Weighted clusters for the transverse-field Ising antiferromagnet on a bond-depleted triangular lattice, J = (1, 0.6, 1, 0.8), h = 1.2

Spins 1/2 with Pauli matrices X, Y, Z sit on an infinite triangular lattice with 1/3 of its bonds removed. Its 2D cell has four sites (A1, A2, B1, B2), and A2(−1,0) is A2 shifted by (−1,0) cells. Each cell's eight bonds form four symmetry classes:
class 1, J₁ = 1: A1–A2, A1–A2(−1,0) (making chains)
class 2, J₂ = 0.6: A1–B2, A2–B1(1,0) (making dimers)
class 3, J₃ = 1: A1–B1, A2–B2 (making dimers)
class 4, J₄ = 0.8: A1–B1(0,1), A2–B2(0,−1) (making dimers)
H = Σ J ZᵢZⱼ − h Σ Xᵢ counts each bond once, with h = 1.2. Bound the ground-state energy per site, e.

Bounds are rounded outwards (lower ones down, upper ones up). Unless stated otherwise, gaps and percentages come from the printed numbers.

Let z₁, z₂, z₃, z₄ be the means of ⟨ZZ⟩ over each class and x(A), x(B) those of ⟨X⟩ over each letter's sites. Then e = 0.5 z₁ + 0.3 z₂ + 0.5 z₃ + 0.4 z₄ − 0.6 x(A) − 0.6 x(B). A site's X term anticommutes with its half of its bonds, of norm 2.2 at an A site and 1.2 at a B site. Their squares add, so e ≥ −(1/2)√(1.2² + 2.2²) − (1/2)√(1.2² + 1.2²) ≥ −2.1016.

Any state bounds e from above. These repeat a unit along the given cell vectors, perhaps with commuting or disjoint gates on top, so that interval arithmetic can evaluate them on the infinite lattice.
optimized unit | repeated by | e ≤
four unentangled spins | (1,0) (0,1) | −1.4740
four spins with 8 commuting gates exp(−iθSᶻSᶻ), one a bond, in local axes | (1,0) (0,1) | −1.4922
one 16-site cluster | (2,1) (0,2) | −1.4895
one 16-site cluster joined by four 4-site gates | (2,0) (0,2) | −1.4958

For Anderson's cluster bound, spread one cell's total couplings, 2 for z₁, 1.2 for z₂, 2 for z₃, 1.6 for z₄, −2.4 for x(A) and −2.4 for x(B), over the matching terms in a cluster, to make an operator W. Averaged over its symmetry copies, ⟨W⟩ = 4e in the ground state, so e ≥ λ/4 for its lowest eigenvalue λ. The weights can be tuned, and other terms added with weights that cancel over equivalent places, since neither changes that average. These are four of 34 clusters tried with tuned weights, each the best trade-off of bound and simplicity in its size range, except IV, picked as a weaker contrast:
I, a class-3 bond with four of its five neighbours: A1, B1, A2(−1,0), A2, A1(0,−1), B1(0,1)
II, A1 with its five neighbours and two further sites: A1, A2(−1,0), B1, B2, A2, B1(0,1), B2(0,−1), A1(0,−1)
III, a pentagon with six of its eight neighbours: A1, A2, B2(0,−1), A1(0,−1), B1, A2(−1,0), B2, A2(0,−1), A2(−1,−1), B1(0,−1), B1(0,1)
IV, a class-2 bond with its five neighbours and four further sites: A1, B2, A2, B1, A2(−1,0), B1(0,1), A2(0,1), A1(0,1), A2(−1,1), B2(−1,0), B1(1,1)

The table has certified lower bounds on e, with the number of free weights in brackets. The gap is from a row's best bound to the best trial state's energy, relative to that energy's magnitude, 1.4958.
cluster | sites | bonds by class | equal weights | tuned weights | added pair terms | added three-site terms | gap | seconds
I | 6 | 2+1+1+2 | −1.6780 | −1.5323 (6) | −1.5192 (13) | none free | 1.6% | 0.1
II | 8 | 2+3+2+3 | −1.6301 | −1.5194 (12) | −1.5120 (36) | −1.5116 (78) | 1.1% | 3
III | 11 | 4+4+4+3 | −1.5842 | −1.5128 (20) | −1.5052 (90) | not run | 0.63% | 21
IV | 11 | 4+4+4+3 | −1.6357 | −1.5208 (20) | −1.5102 (90) | not run | 0.96% | 36
On III, tuned weights close 81% of the gap from −1.5842 and added pair terms 8.6%.

Number the sites of II from 1 to 8. Each row's terms share its weight evenly.
for | terms | equal weight | mean in a ground state of that W | tuned weight
z₁ | 1–2 | 1 | −0.648 | 0.89
z₁ | 1–5 | 1 | −0.720 | 1.11
z₂ | 1–4 | 0.4 | 0.438 | 0.39
z₂ | 2–3 | 0.4 | 0.379 | 0.73
z₂ | 7–8 | 0.4 | −0.155 | 0.08
z₃ | 1–3 | 1 | −0.621 | 1.56
z₃ | 4–5 | 1 | −0.602 | 0.44
z₄ | 1–6 | 8/15 | −0.562 | 0.62
z₄ | 3–8 | 8/15 | −0.361 | 0.65
z₄ | 5–7 | 8/15 | −0.439 | 0.33
x(A) | 1 | −0.6 | 0.428 | −1.6
x(A) | 2 | −0.6 | 0.748 | −0.04
x(A) | 5 | −0.6 | 0.511 | −0.76
x(A) | 8 | −0.6 | 0.899 | 0
x(B) | 3 | −0.6 | 0.721 | −1.62
x(B) | 4 | −0.6 | 0.795 | 0
x(B) | 6 | −0.6 | 0.817 | −0.56
x(B) | 7 | −0.6 | 0.861 | −0.22
Equal weights let x(A) be 0.428 on site 1 but 0.899 on the equivalent site 8. Tuning gives these two terms the weights −1.6 and 0, and both means become 0.618 in a mixture of the tuned W's lowest states. With these rounded weights, interval Cholesky factorization proves W ≥ −6.0779, so e ≥ −1.5195. The table's −1.5194 comes from a separate certificate, with the weights tuned to seven decimals.

That optimum still tells apart operators that the lattice makes equivalent. Added terms equalize the sets (a) and (b) in turn, each the best of up to four tried, using three of the 24 further free weights.
set | added terms | mean just before its turn | weight
(a) | Y₁Y₆ | 0.136 | −0.35
(a) | Y₃Y₈ | 0.246 | 0.39
(a) | Y₅Y₇ | 0.159 | −0.04
(b) | Y₃Y₆ | −0.038 | 0.02
(b) | Y₄Y₇ | −0.131 | −0.02
The 18 earlier weights are now 0.95, 1.05, 0.34, 0.77, 0.09, 1.61, 0.39, 0.04, 1.35, 0.21, −1.45, −0.04, −0.68, −0.23, −2.26, −0.01, −0.04, −0.09. With this rounding, W ≥ −6.0544, so e ≥ −1.5136, a gain of 0.0059. With unrounded weights, the two steps bring 95% and 5% of the gain. The table's −1.5120 comes from a separate certificate, with all 36 free weights tuned to seven decimals.

The best lower bound is the table's entry for III with added pair terms, whose certificate isn't printed. So −1.5052 ≤ e ≤ −1.4958, which is 0.0218 to 0.0312 below the unentangled state's −1.4740. Diagonalizing 16 sites with periods (2,0) (0,2) gives an uncertified −1.5015.
uncertified mean | optimum of cluster III | best trial state | difference × coefficient in e
z₁ | −0.6617 | −0.7189 | −0.0286
z₂ | 0.3852 | 0.4764 | 0.0274
z₃ | −0.5133 | −0.5661 | −0.0264
z₄ | −0.5121 | −0.5548 | −0.0171
x(A) | 0.5734 | 0.5110 | 0.0374
x(B) | 0.8071 | 0.7796 | 0.0165
The last column adds up to 0.0092, which differs from cluster III's gap of 0.0094 owing to rounding.

Retuning cluster III, without added terms, at other values of h gives these bounds, beside some of its uncertified means:
h | e ≥ | x(A) | x(B)
0.45 | −1.1577 | 0.15 | 0.36
0.7 | −1.2387 | 0.26 | 0.53
0.95 | −1.3557 | 0.40 | 0.69
1.45 | −1.7059 | 0.76 | 0.89
1.7 | −1.9199 | 0.84 | 0.92
2.2 | −2.3718 | 0.90 | 0.95
Used as a trial state at another h, the original ground state has energy e + (−0.5 x(A) − 0.5 x(B))(h − 1.2), which can't be below that row's bound. Since e ≤ −1.4958, h = 1.45 gives 0.5 x(A) + 0.5 x(B) ≤ (−1.7059 + 1.4958)/(−0.25) ≤ 0.841 and h = 0.95 gives 0.5 x(A) + 0.5 x(B) ≥ (−1.3557 + 1.4958)/0.25 ≥ 0.560.